Ising model on the NbO net, with J₁, J₃, J₄, J₄′ and J₅

The infinite NbO net consists of the integer points (x, y, z) with one or two odd coordinates, with metric R² = x² + y² + z². Each site has a spin σ = ±1, and H = Σ J σᵢσⱼ, counting each pair once, with couplings labelled by symmetry class.

class | R² | example | pairs per site
1 | 1 | (1,0,0) to (1,1,0) | 2
3 | 3 | (1,1,0) to (0,0,1) | 4
4 | 4 | (0,1,0) to (2,1,0), a site at its midpoint | 2
4′ | 4 | (−1,0,0) to (1,0,0), no site at its midpoint | 1
5 | 5 | (−1,0,0) to (1,1,0) | 8

Bound the ground-state energy per site, E₀, for (J₁, J₃, J₄, J₄′, J₅) = (3, −1, 1, 1, −1), (12, −7, 7, 3, 5) and (12, −3, 3, −2, −1).

With spatial averages C = ⟨σᵢσⱼ⟩, the energy per site is E = 2J₁C₁ + 4J₃C₃ + 2J₄C₄ + J₄′C₄′ + 8J₅C₅. An inequality that holds in every state of a small cluster can be averaged over all the cluster's symmetry images. That makes it a linear constraint on these moments in any configuration, periodic or not. Below, a, b, c, … are the values on a cluster's sites, in order, and brackets give the classes of their pairs. Each step adds a constraint that the last optimum violates, and minimizes E again. The steps were picked from a wider search, with the final certificate known.

For (3, −1, 1, 1, −1), E = 6C₁ − 4C₃ + 2C₄ + C₄′ − 8C₅. Term by term, E ≥ −21 at the moments (C₁, C₃, C₄, C₄′, C₅) = (−1, 1, −1, −1, 1).
On the triangle a (1,0,0), b (−1,1,0), c (1,2,0) [ac in class 4; ab, bc in 5], ⟨(a−b+c)²⟩ = 3 + 2C₄ − 4C₅ ≥ 1, as the sum is odd, so L₁ = 1 + C₄ − 2C₅ ≥ 0. It was −2 at the last optimum; now linear programming gives E ≥ −17 at (−1, 1, 1, −1, 1).
On the right triangle a (1,0,0), b (1,2,0), c (1,0,1) [ac in 1; ab in 4; bc in 5], (a−b+c)² ≥ 1 gives L₂ = 1 + C₁ − C₄ − C₅ ≥ 0. It was −2; now E ≥ −43/3 at (−1, 1, −1/3, −1, 1/3).
On (0,1,0), (1,1,0), (2,1,0) [ab, bc in 1; ac in 4], (a+b+c)² ≥ 1 gives L₃ = 1 + 2C₁ + C₄ ≥ 0. It was −4/3; now E ≥ −12 at (−1/2, 1, 0, −1, 1/2).
On (−1,0,0), (1,0,0), (0,1,1) [ac, bc in 3; ab in 4′], (a+b−c)² ≥ 1 gives L₄ = 1 − 2C₃ + C₄′ ≥ 0. It was −2; now E ≥ −10 at (−1/2, 1, 0, 1, 1/2).
On (−1,0,0), (1,0,0), (1,1,0) [bc in 1; ab in 4′; ac in 5], (b+c−a)² ≥ 1 gives L₅ = 1 + C₁ − C₄′ − C₅ ≥ 0. It was −1; now E ≥ −9 at (−1/2, 1/2, 0, 0, 1/2).
On a (0,0,−1), b (0,−1,0), c (1,0,0), d (1,1,0), e (1,0,1) [cd, ce in 1; ab, ac, bc, de in a further class 2, with R² = 2; ad, be in 3; ae, bd in 5], ⟨(c+d+e−a−b)²⟩ = 5 + 4C₁ − 4C₃ − 4C₅ ≥ 1, so L₆ = 1 + C₁ − C₃ − C₅ ≥ 0. It was −1/2; now E ≥ −8 at (−1/2, 0, 0, −1, 1/2).
The certificate is E + 8 = (9/4)L₁ + (3/2)L₂ + (5/4)L₃ + L₄ + 2L₆, in which no term is negative. From above, a search of periodic cells suggests σ = −1 only at (1,0,0), (0,1,0), (3,1,0), (1,2,0), (0,0,1), (2,0,1), (2,1,1), (1,2,1), (0,3,1), (0,1,2), (1,1,2), (1,0,3), with periods (2,2,2), (2,−2,2), (−2,2,2) (24-site cell). Per cell 36 of 48, 48 of 96, 24 of 48, 24 of 24 and 48 of 192 pairs are antiparallel, which matches the optimum, so E₀ = −8.
Relative to the ordering energy (a uniformly random configuration’s energy minus this one’s), 8, the gap went 163%, 113%, 79%, 50%, 25%, 13%, 0, and dropping one constraint reopens it to 38% (L₁), 13% (L₂), 13% (L₃) or 13% (L₆). Dropping just L₄ costs nothing. For general couplings the multipliers are (4J₃ + 2J₄ + 2J₄′ − J₁ − 12J₅)/4 on L₁, (J₁ + 4J₃ − 2J₄ + 2J₄′ − 4J₅)/2 on L₂, (3J₁ + 4J₃ + 2J₄ + 2J₄′ + 4J₅)/4 on L₃, J₄′ on L₄ and −4J₃ − 2J₄′ on L₆. Varying J₃ alone, the proof holds for −7/4 ≤ J₃ ≤ −1/2.

For (12, −7, 7, 3, 5), E = 24C₁ − 28C₃ + 14C₄ + 3C₄′ + 40C₅. With L₁ to L₆, E ≥ −79 at (0, 1, −1, 1, −1).
On (0,1,0), (2,1,0), (1,0,1) [ac, bc in 3; ab in 4], (a+b−c)² ≥ 1 gives L₇ = 1 − 2C₃ + C₄ ≥ 0. It was −2; now E ≥ −75 at (−1, 1, 1, 1, −1).
On the tetrahedron a (1,0,1), b (0,−1,0), c (1,1,0), d (−1,0,0) [ab in 3; bc, cd, da in 5], one of a = b, b ≠ c, c ≠ d, d ≠ a must fail. Their failure rates obey (1 − C₃)/2 + 3(1 + C₅)/2 ≥ 1, or L₈ = 2 − C₃ + 3C₅ ≥ 0. It was −2; now E ≥ −47 at (−5/7, 5/7, 3/7, 3/7, −3/7).
On the tetrahedron a (1,0,1), b (0,1,0), c (1,1,0), d (1,0,0) [bc, cd, da in 1; ab in 3], one of a = b, b ≠ c, c ≠ d, d ≠ a must fail. Their failure rates obey (1 − C₃)/2 + 3(1 + C₁)/2 ≥ 1, or L₉ = 2 + 3C₁ − C₃ ≥ 0. It was −6/7; now E ≥ −46 at (−1/2, 1/2, 0, 0, −1/2).
On a (0,−1,0), b (−1,0,0), c (1,0,0), d (−1,1,0), e (0,1,0), f (1,1,0), g (0,0,1) [bd, cf, de, ef in 1; ab, ac, ag, be, bg, ce, cg, eg in 2; dg, fg in 3; df in 4; ae, bc in 4′; ad, af, bf, cd in 5], ⟨(a+b+c+d+e+f−g)²⟩ = 7 + 8C₁ − 4C₃ + 2C₄ + 4C₄′ + 8C₅ ≥ 1, so L₁₀ = 3 + 4C₁ − 2C₃ + C₄ + 2C₄′ + 4C₅ ≥ 0. It was −2; now E ≥ −43 at (−1/2, 1/2, 0, 1, −1/2).
On (0,1,0), (0,0,1), (2,1,1) [ab in 2; ac, bc in 5], (a+b+c)² ≥ 1 gives 1 + 2C₅ + C₂ ≥ 0. On a (1,−1,0), b (−1,0,0), c (0,1,0), d (1,1,0), e (0,0,1) [cd in 1; bc, be, ce in 2; ae, de in 3; ad in 4; ab, ac, bd in 5], ⟨(a+b+c+d−e)²⟩ = 5 + 2C₁ − 4C₃ + 2C₄ + 6C₅ − 2C₂ ≥ 1, so 2 + C₁ − 2C₃ + C₄ + 3C₅ − C₂ ≥ 0. Adding these two cancels C₂ and leaves L₁₁ = 3 + C₁ − 2C₃ + C₄ + 5C₅ ≥ 0. It was −1; now E ≥ −181/5 at (−1/2, 1/2, 0, 3/5, −3/10).
On a (1,0,−1), b (1,0,0), c (0,1,0), d (1,1,0), e (2,1,0), f (1,0,1), add these lines, whose means follow the arrows:
  2bd + ab + bf + cd + de → 6C₁
  −(ac + ae + cf + ef) → −4C₃
  af + ce → 2C₄
Over 2⁶ states the least sum is −4, so L₁₂ = 2 + 3C₁ − 2C₃ + C₄ ≥ 0. It was −1/2; now E ≥ −103/3 at (−1/3, 2/3, 1/3, 1/3, −1/3).
The certificate is E + 103/3 = (59/30)L₇ + (3/2)L₁₀ + (34/5)L₁₁ + (56/15)L₁₂. Take σ = −1 only at (0,1,0), (1,1,0), (0,0,1), (1,0,1), (0,1,2), (1,0,3), with periods (2,2,0), (2,0,2), (0,2,2) (12-site cell). Per cell 16 of 24, 8 of 48, 8 of 24, 4 of 12 and 64 of 96 pairs are antiparallel, which matches the optimum, so E₀ = −103/3.
Relative to the ordering energy, 103/3, the gap went 130%, 118%, 37%, 34%, 25%, 5.4%, 0, and dropping one constraint reopens it to 5.0% (L₇), 6.6% (L₁₀), 22% (L₁₁) or 5.4% (L₁₂). The simpler choice of σ = −1 only where x + y ≡ 0 mod 2 (3-site cell) has moments (−1/3, 1, 1, 1, −1/3), so the certificate's nonzero term is L₁₀ = 4/3, and it lies (3/2)·(4/3) = 2 above the lower bound.

For (12, −3, 3, −2, −1), E = 24C₁ − 12C₃ + 6C₄ − 2C₄′ − 8C₅. With L₁ to L₁₂, E ≥ −88/5 at (−3/5, 1/5, 1/5, 1/5, 1/5).
On a (1,0,−1), b (1,0,0), c (0,1,0), d (1,1,0), e (2,1,0), f (1,2,0), g (1,0,1), add:
  2(ab + bg) + bd + cd + de + df → 8C₁
  −(ac + ae + cg + eg) → −4C₃
  ag + ce − bf → C₄
  −(af + fg) → −2C₅
  cf + ef − (bc + be) → 0, in class 2
Over 2⁷ states the least sum is −5, so L₁₃ = 5 + 8C₁ − 4C₃ + C₄ − 2C₅ ≥ 0. It was −4/5; now E ≥ −52/3 at (−1/3, 1/3, −1/3, 1/3, 1/3).
On a (0,0,−1), b (1,0,−1), c (2,0,−1), d (0,−1,0), e (1,−1,0), f (2,−1,0), g (−1,0,0), k (1,0,0), l (3,0,0), m (0,1,0), o (1,1,0), p (2,1,0), r (0,0,1), s (1,0,1), t (2,0,1), add:
  6(bk + ek + ko + ks) + ab + bc + de + ef + mo + op + rs + st → 32C₁
  −(ae + ao + bd + bf + bm + bp + ce + co + ds + er + et + fs + ms + or + ot + ps) → −16C₃
  2(bs + eo) + ac + df + mp + rt → 8C₄
  −2(gk + kl) → −4C₄′
  −(as + bg + bl + br + bt + cs + do + eg + el + em + ep + fo + go + gs + lo + ls) → −16C₅
  2(be + bo + es + os) − (ak + ck + dk + fk + km + kp + kr + kt) → 0, in class 2
Over 2¹⁵ states the least sum is −20, so L₁₄ = 5 + 8C₁ − 4C₃ + 2C₄ − C₄′ − 4C₅ ≥ 0. It was −4/3; now E ≥ −76/5 at (−3/5, 1/5, 1/5, 3/5, −1/5).
On a (−1,0,−1), b (0,0,−1), c (1,0,−1), d (−1,−1,0), e (0,−1,0), f (1,−1,0), g (−1,0,0), k (1,0,0), l (−1,1,0), m (0,1,0), o (1,1,0), p (−1,0,1), r (0,0,1), s (1,0,1), add:
  7(ag + ck + dg + fk + gl + gp + ko + ks) + 5(ab + bc + de + ef + lm + mo + pr + rs) → 96C₁
  −3(ae + am + bd + bf + bl + bo + ce + cm + dr + ep + es + fr + lr + mp + ms + or) → −48C₃
  4(ac + df + lo + ps) + 3(ap + cs + dl + fo) → 28C₄
  −4gk → −4C₄′
  −(ar + bp + bs + cr + dm + el + eo + fm) → −8C₅
  2(ad + al + cf + co + dp + fs + lp + os) − 4(be + bm + er + mr) → 0, in class 2
Over 2¹⁴ states the least sum is −56, so L₁₅ = 14 + 24C₁ − 12C₃ + 7C₄ − C₄′ − 2C₅ ≥ 0. It was −8/5; now E ≥ −44/3 at (−2/3, 0, 1/3, 1/3, 0).
The certificate is E + 44/3 = (1/3)L₁₃ + (5/3)L₁₄ + (1/3)L₁₅. Take σ = −1 only where 2x + 2y + z ≡ 0, 1 mod 4 (12-site cell). Per cell 20 of 24, 24 of 48, 8 of 24, 4 of 12 and 48 of 96 pairs are antiparallel, which matches the optimum, so E₀ = −44/3.
Relative to the ordering energy, 44/3, the gap went 20%, 18%, 3.6%, 0, and dropping one constraint reopens it to 1.1% (L₁₃), 13% (L₁₄) or 3.6% (L₁₅). For general couplings the multipliers are J₁ + 2J₃ − 2J₄ − 2J₄′ + 4J₅ on L₂, (J₁ + 6J₃ + 2J₄ + 2J₄′ − 4J₅)/2 on L₃, (2J₄ + 7J₄′ − J₁ − 3J₃ − 12J₅)/3 on L₁₃, (2J₄ − J₁ − 2J₄′ − 12J₅)/6 on L₁₄ and (J₁ − 2J₄ − 4J₄′ + 12J₅)/6 on L₁₅. Varying J₃ alone, the proof holds for −3 ≤ J₃ ≤ −8/3.

The searches whose results were kept took 2 s.